Slowest relaxation of a stirred mixture of 4 species

N particles react by
A + C ⇌ 2B, k = 1 forward, 9 back
A + D ⇌ B + C, k = 1 forward, 2 back
B + D ⇌ 2C, k = 9 forward, 2 back
at rates k·nn′/N, or k·n(n − 1)/N for like reactants. Bound the master equation's least nonzero decay rate Δ, over all compositions, as N → ∞.

All bounds are rounded outwards (lower ones down, upper ones up). The percentage width comes from the printed bounds.

Write dp/dt = −Hp/N. Detailed balance holds at A:B:C:D = 3:1:3:2, so H is similar to a sum of positive terms hᵢⱼ, one for each pair of particles. It conserves n(B) + 2n(C) + 3n(D). Two particles: H = [[1,−18], [−1,18]] on AC,BB; H = [[1,−2], [−1,2]] on AD,BC; H = [[9,−4], [−9,4]] on BD,CC; and H = 0 on any other pair. So a pair term has norm 19.

Upper bounds. The fractions obey a′ = −ac − ad + 9b² + 2bc, b′ = 2ac + ad − 18b² − 2bc − 9bd + 2c², c′ = −ac + ad + 9b² − 2bc + 18bd − 4c², d′ = −ad + 2bc − 9bd + 2c². Near an equilibrium, linear observables are eigenfunctions up to an error of order 1/√N, so each nonzero eigenvalue x of the linearized dynamics is at least Δ. Among the species present, its matrix is minus the Jacobian. For absent species it is instead minus the rate matrix of one such particle in that background, which counts as lost when a reaction leaves two of them. A search for equilibria with low x gave these examples. By composition A:B:C:D,
1:0:0:0 has [[0,0,0,0], [0,0,0,0], [0,0,1,0], [0,0,0,1]], x²(x − 1)² = 0, so Δ ≤ 1.
0:0:0:1 has [[1,0,0,0], [0,9,0,0], [0,0,0,0], [0,0,0,0]], x²(x − 1)(x − 9) = 0, so Δ ≤ 1.
1:2:36:144 has [[180,−108,−3,1], [−216,1440,−142,17], [−108,−2556,293,−37], [144,1224,−148,19]]/183, x²(33489x² − 353556x + 357175) = 0, so Δ ≤ 1.132.
3:1:3:2 has [[5,−24,1,3], [−8,60,−16,6], [1,−48,29,−21], [2,12,−14,12]]/9, x²(9x² − 106x + 220) = 0, so Δ ≤ (53 − √829)/9 ≤ 2.690.
3:2:12:16 has [[28,−60,−1,3], [−40,240,−50,15], [−4,−300,103,−39], [16,120,−52,21]]/33, x²(363x² − 4312x + 6945) = 0, so Δ ≤ 1.922.

Lower bounds. H² sums products of pair terms that coincide (≥ 0), share one particle (T) or are disjoint (R ≥ 0). If T + tR ≥ κH for n particles and some fixed t, averaging over the n-subsets of N particles gives T + tR(n − 3)/(N − 3) ≥ κH(N − 2)/(n − 2). For large N the left side is at most H², so Δ ≥ κ/(n − 2). For n = 3, κ is the least generalized eigenvalue away from the zero mode. On the classes of connected states on which H acts:
AAC,ABB: H = [[2,−18], [−2,18]], T = [[2,−18], [−2,18]], κ = 1
AAD,ABC,BBB: H = [[2,−2,0], [−2,3,−54], [0,−1,54]], T = [[2,−4,108], [−4,42,−2052], [2,−38,1944]], κ² − 37κ + 34 = 0, κ = (37 − 3√137)/2
ABD,ACC,BBC: H = [[10,−4,−4], [−9,6,−18], [−1,−2,22]], T = [[20,−4,−44], [−9,18,−126], [−11,−14,170]], 2κ² − 19κ + 27 = 0, κ = (19 − √145)/4
ACD,BBD,BCC: H = [[2,−18,−4], [−1,36,−4], [−1,−18,8]], T = [[4,−270,44], [−15,810,−120], [11,−540,76]], 3κ² − 68κ − 45 = 0, κ = (34 − √1291)/3
ADD,BCD,CCC: H = [[2,−2,0], [−2,11,−12], [0,−9,12]], T = [[2,−20,24], [−20,110,−120], [18,−90,96]], (κ + 1)(κ − 10) = 0, κ = −1
BDD,CCD: H = [[18,−4], [−18,4]], T = [[162,−36], [−162,36]], κ = 9
That proves nothing.
For n = 4, t = 1, κ is the least generalized eigenvalue away from the zero mode. On the classes of connected states on which H acts:
AAAC,AABB: H = [[3,−18], [−3,18]], T + R = [[6,−36], [−6,36]], κ = 2
AAAD,AABC,ABBB: H = [[3,−2,0], [−3,4,−54], [0,−2,54]], T + R = [[6,−8,108], [−12,86,−2106], [6,−78,1998]], κ² − 39κ + 70 = 0, κ = (39 − √1241)/2
AABD,AACC,ABBC,BBBB: H = [[11,−4,−4,0], [−9,8,−18,0], [−2,−4,23,−108], [0,0,−1,108]], T + R = [[42,−8,−52,432], [−18,44,−180,1944], [−26,−40,344,−12096], [2,4,−112,9720]], 13κ³ − 1339κ² + 15350κ − 37352 = 0, κ = 3.419
AACD,ABBD,ABCC,BBBC: H = [[4,−18,−4,0], [−2,37,−4,−6], [−2,−18,10,−54], [0,−1,−2,60]], T + R = [[16,−324,28,324], [−36,904,−116,−348], [14,−522,186,−2646], [6,−58,−98,2670]], 31κ³ − 2186κ² + 36471κ − 31244 = 0, κ = 0.9052
AADD,ABCD,ACCC,BBBD,BBCC: H = [[4,−2,0,0,0], [−4,13,−12,−54,−8], [0,−9,15,0,−18], [0,−1,0,81,−4], [0,−1,−3,−27,30]], T + R = [[12,−28,24,108,16], [−56,202,−156,−3834,112], [36,−117,174,972,−396], [4,−71,24,5346,−384], [4,14,−66,−2592,652]], 47κ⁴ − 4513κ³ + 101704κ² − 692590κ + 472468 = 0, κ = 0.7653
ABDD,ACCD,BBCD,BCCC: H = [[20,−4,−4,0], [−18,7,−18,−6], [−2,−2,40,−12], [0,−1,−18,18]], T + R = [[240,−48,−156,72], [−216,70,−324,84], [−78,−36,1272,−528], [54,14,−792,372]], 23κ³ − 1128κ² + 12565κ − 29226 = 0, κ = 3.170
ACDD,BBDD,BCCD,CCCC: H = [[3,−18,−4,0], [−1,54,−4,0], [−2,−36,17,−24], [0,0,−9,24]], T + R = [[10,−540,4,96], [−30,2268,−228,96], [2,−2052,476,−672], [18,324,−252,480]], 2κ³ − 127κ² + 1686κ + 1728 = 0, κ = −0.9552
ADDD,BCDD,CCCD: H = [[3,−2,0], [−3,20,−12], [0,−18,12]], T + R = [[6,−40,24], [−60,382,−228], [54,−342,204]], κ² − 19κ − 2 = 0, κ = (19 − 3√41)/2
BDDD,CCDD: H = [[27,−4], [−27,4]], T + R = [[486,−72], [−486,72]], κ = 18
That proves nothing.

Lower bounds on Δ as n grows. Knabe's version uses only the n-particle gap ε and the pair term's norm, and the other columns are κ/(n − 2):
n | largest matrix | gap ε of H ≥ | Knabe (ε − 19)/(n − 2) | t = 0 | t = 1 | t = 100 | seconds
3 | 3 | 3 | none | fails (≈ −1.0) | fails (≈ −1.0) | fails (≈ −1.0) | 0.02
4 | 5 | 3.634 | none | fails (≈ −0.48) | fails (≈ −0.48) | fails (≈ −0.47) | 0.03
5 | 6 | 4.437 | none | fails (≈ −0.11) | fails (≈ −0.091) | fails (≈ −0.050) | 0.03
7 | 10 | 6.227 | none | 0.300 | 0.329 | 0.379 | 0.1
10 | 18 | 9.078 | none | 0.569 | 0.594 | 0.630 | 0.2
15 | 36 | 13.96 | none | 0.726 | 0.754 | 0.783 | 0.4
25 | 91 | 23.87 | 0.211 | 0.847 | 0.863 | 0.878 | 1

So 0.878 ≤ Δ ≤ 1, a width of 12% of the upper bound. A worst state (uncertified) at n = 25, t = 100 has mean composition 4:<1:8:88%, against 0:0:0:100% for the nearest tied best equilibrium above.